The saturation field of a Heisenberg magnet on the infinite square lattice with a triangle on each bond

Site i has spin sᵢ and spin vector Sᵢ (ħ = 1), for which its name also stands. Letters name the sites of a cell, subscripts give the cell's coordinates, and H is the sum of h over all translations. When −BΣᵢ Sᵢᶻ is added, the fully polarized state is a ground state exactly when B ≥ B*. Enclose B* for
  (a) h = 4a₀₀·a₁₀ + 4a₀₀·a₀₁ + a₀₀·b₀₀ + a₁₀·b₀₀ + a₀₀·c₀₀ + a₀₁·c₀₀, with all spins 1/2
  (b) h = 3a₀₀·a₁₀ + 3a₀₀·a₀₁ + a₀₀·b₀₀ + a₁₀·b₀₀ + a₀₀·c₀₀ + a₀₁·c₀₀, with all spins 1
  (c) h = 2a₀₀·a₁₀ + 2a₀₀·a₀₁ + 3a₀₀·b₀₀ + 3a₁₀·b₀₀ + 3a₀₀·c₀₀ + 3a₀₁·c₀₀, with all spins 1/2
  (d) h = 3a₀₀·a₁₀ + 3a₀₀·a₀₁ + 2a₀₀·b₀₀ + 2a₁₀·b₀₀ + 2a₀₀·c₀₀ + 2a₀₁·c₀₀, with all spins 3/2

(a) Put nᵢ = sᵢ − Sᵢᶻ ≥ 0 and let J be the couplings. Counted from the polarized state, the energy is Σ Jnᵢnⱼ + Σ (B − Σⱼ Jsⱼ)nᵢ plus the transverse exchange. With |A|² = A†A, that exchange is the cross part of W/2, where
  W = 3|a₀₀⁺ + a₁₀⁺|² + 3|a₀₀⁺ + a₀₁⁺|² + |a₀₀⁺ + b₀₀⁺ + a₁₀⁺|² + |a₀₀⁺ + c₀₀⁺ + a₀₁⁺|² + translates.
The rest of W is Σ κᵢSᵢ⁻Sᵢ⁺, and Sᵢ⁻Sᵢ⁺ = nᵢ(2sᵢ + 1 − nᵢ) ≤ 2sᵢnᵢ. Both W and Σ Jnᵢnⱼ are nonnegative and can be dropped. So no number of flips lowers the energy once B ≥ Σⱼ Jsⱼ + κᵢsᵢ at every site:
site | Σⱼ Jsⱼ | κᵢ | field
a | 10 | 3 + 3 + 3 + 3 + 1 + 1 + 1 + 1 = 16 | 18
b | 1 | 1 | 3/2
c | 1 | 1 | 3/2
So B* ≤ 18.

One magnon, made by Σ uᵢSᵢ⁻, lowers the energy if B < Σ Jsᵢsⱼ(uᵢ − uⱼ)²/Σ sᵢuᵢ². With u = (1, 0, 0), changing sign from cell to cell along x and y,
  B* ≥ [2·2² + 1²]/[(1/2)·1²] = 18. The bounds meet, so B* = 18.

(b) Now
  W = 2|a₀₀⁺ + a₁₀⁺|² + 2|a₀₀⁺ + a₀₁⁺|² + |a₀₀⁺ + b₀₀⁺ + a₁₀⁺|² + |a₀₀⁺ + c₀₀⁺ + a₀₁⁺|² + translates.
It is enough that B reach these fields:
site | Σⱼ Jsⱼ | κᵢ | field
a | 16 | 2 + 2 + 2 + 2 + 1 + 1 + 1 + 1 = 12 | 28
b | 2 | 1 | 3
c | 2 | 1 | 3
So B* ≤ 28.

With u = (1, 0, 0), changing sign from cell to cell along x and y,
  B* ≥ [6·2² + 4·1²]/[1²] = 28. The bounds meet, so B* = 28.

(c) Now
  W = |a₀₀⁺ + b₀₀⁺ + a₁₀⁺|² + |a₀₀⁺ + 2b₀₀⁺ + a₁₀⁺|² + |a₀₀⁺ + c₀₀⁺ + a₀₁⁺|² + |a₀₀⁺ + 2c₀₀⁺ + a₀₁⁺|² + translates.
It is enough that B reach these fields:
site | Σⱼ Jsⱼ | κᵢ | field
a | 10 | 1 + 1 + 1 + 1 + 1 + 1 + 1 + 1 = 8 | 14
b | 3 | 1 + 4 = 5 | 11/2
c | 3 | 1 + 4 = 5 | 11/2
So B* ≤ 14.

With u = (1, 0, 0), changing sign from cell to cell along x and y,
  B* ≥ [2² + 3·1²]/[(1/2)·1²] = 14. The bounds meet, so B* = 14.

(d) Now
  W = |a₀₀⁺ + a₁₀⁺|² + |a₀₀⁺ + a₀₁⁺|² + 2|a₀₀⁺ + b₀₀⁺ + a₁₀⁺|² + 2|a₀₀⁺ + c₀₀⁺ + a₀₁⁺|² + translates.
It is enough that B reach these fields:
site | Σⱼ Jsⱼ | κᵢ | field
a | 30 | 1 + 1 + 1 + 1 + 2 + 2 + 2 + 2 = 12 | 48
b | 6 | 2 | 9
c | 6 | 2 | 9
So B* ≤ 48.

With u = (1, 0, 0), changing sign from cell to cell along x and y,
  B* ≥ [(27/2)·2² + 18·1²]/[(3/2)·1²] = 48. The bounds meet, so B* = 48.